Intensity-dependent Rabi model with a Stark term: bounds on ⟨a†a⟩

A doublet (σz = ±1, σ₊ = σ₋† = |↑⟩⟨↓|) couples to an untruncated oscillator a. In units of a's quantum,
H = a†a + 0.1σz − 0.1σz a†a + 0.25(a√(a†a) + √(a†a)a†)(σ₊ + σ₋).
Enclose ⟨a†a⟩ in the lowest of the states that H connects to |0,↓⟩ (no quanta).

Bounds are rounded outwards (lower ones down, upper ones up), and pivots are rounded down. Widths come from the printed numbers.

a√(a†a)σ₊ annihilates |0,↓⟩, and √(a†a)a†σ₊ and √(a†a)a†σ₋ alternately generate |0,↓⟩, |1,↑⟩, |2,↓⟩, |3,↑⟩, |4,↓⟩, …. In this chain d(n) = ⟨n|H|n⟩ and β(n) = ⟨n−1|H|n⟩², counting sites from 0.
|2j,↓⟩: d(2j) = 2j − 0.1 + 0.1(2j) = 2.2j − 0.1, β(2j) = 0.0625(2j)².
|2j+1,↑⟩: d(2j+1) = (2j+1) + 0.1 − 0.1(2j+1) = 1.8j + 1, β(2j+1) = 0.0625(2j+1)².
Thus d = −0.1, 1, 2.1, 2.8, 4.3, 4.6, 6.5, 6.4, … and β = 0, 0.0625, 0.25, 0.5625, 1, 1.5625, 2.25, 3.0625, ….

The lowest state is a trial state for H + εa†a, whose lowest level therefore obeys E(ε) ≤ E(0) + ε⟨a†a⟩. So E(0) is needed from above, and E(±ε) from below. The state ψ = (50, −12, 3, −1) has Σψ² = 2654 and Σdψ² = −250 + 144 + 18.9 + 2.8 = −84.3, and the links subtract 2(600√0.0625 + 36√0.25 + 3√0.5625) ≥ 340.5, so ⟨H⟩ ≤ (−84.3 − 340.5)/2654 ≤ −0.16. Its own value of a†a, (144 + 18 + 3)/2654 ≈ 0.0622, is no bound.

For ε = 0.05, d(2j) = 2.3j − 0.1 and d(2j+1) = 1.9j + 1.05. For any weight q > 0, a link can lower the energy by at most qψ(n)² + (β/q)ψ(n−1)², by a completed square. So H ≥ diag R, with R(n) = d(n) − q(n) − β(n+1)/q(n+1) and q(0) = 0. The weights q(2j) = 0.625(2j) and q(2j+1) = 0.625(2j+1) give
R(2j) = 2.3j − 0.1 − 0.625(2j) − 0.1(2j+1) = 0.85j − 0.2,
R(2j+1) = 1.9j + 1.05 − 0.625(2j+1) − 0.1(2j+2) = 0.45j + 0.225.
Beyond site 3, R(n) ≥ R(5) = 1.125 ≥ x = −0.1574, so there the pivots of H − x, eliminated inwards by p(n) = d(n) − x − β(n+1)/p(n+1), are at least q(n). From q(4) = 2.5, rounding down:
p(3): 3.1074 − 1/2.5 → 2.7074
p(2): 2.3574 − 0.5625/2.7074 → 2.1496
p(1): 1.2074 − 0.25/2.1496 → 1.091
p(0): 0.0574 − 0.0625/1.091 → 0.0001
All are positive, so E(0.05) ≥ −0.1574.

For ε = −0.05, d(2j) = 2.1j − 0.1 and d(2j+1) = 1.7j + 0.95. The same q gives R(2j) = 0.65j − 0.2 and R(2j+1) = 0.25j + 0.125. Beyond site 3, R(n) ≥ R(5) = 0.625 ≥ x = −0.1637, and from q(4) = 2.5:
p(3): 2.8137 − 1/2.5 → 2.4137
p(2): 2.1637 − 0.5625/2.4137 → 1.9306
p(1): 1.1137 − 0.25/1.9306 → 0.9842
p(0): 0.0637 − 0.0625/0.9842 → 0.0001
So E(−0.05) ≥ −0.1637.

Hence ⟨a†a⟩ ≥ (−0.1574 + 0.16)/0.05 = 0.052 and ⟨a†a⟩ ≤ (−0.16 + 0.1637)/0.05 = 0.074. With more digits in the energies, and ⟨a†a⟩ ≈ 0.0619 as the scale:
last site kept | ε | lower | upper | width/⟨a†a⟩
1 | ±0.1 | −0.05 | 0.18 | 3.7
1 | ±0.01 | −1.01 | 1.13 | 35
1 | ±0.001 | −10.6 | 10.7 | 344
3 | ±0.1 | 0.054 | 0.071 | 0.27
3 | ±0.01 | 0.051 | 0.073 | 0.36
3 | ±0.001 | −0.04 | 0.16 | 3.2
8 | ±0.1 | 0.055 | 0.070 | 0.24
8 | ±0.01 | 0.0611 | 0.0626 | 0.024
8 | ±0.001 | 0.06180 | 0.06195 | 0.0024

The curvature −E″(0) ≈ 0.14 adds about 0.14|ε| to the width at small ε, while errors in the energies are divided by |ε|. From the row with last site 8 and ε = ±0.001, 0.06180 ≤ ⟨a†a⟩ ≤ 0.06195.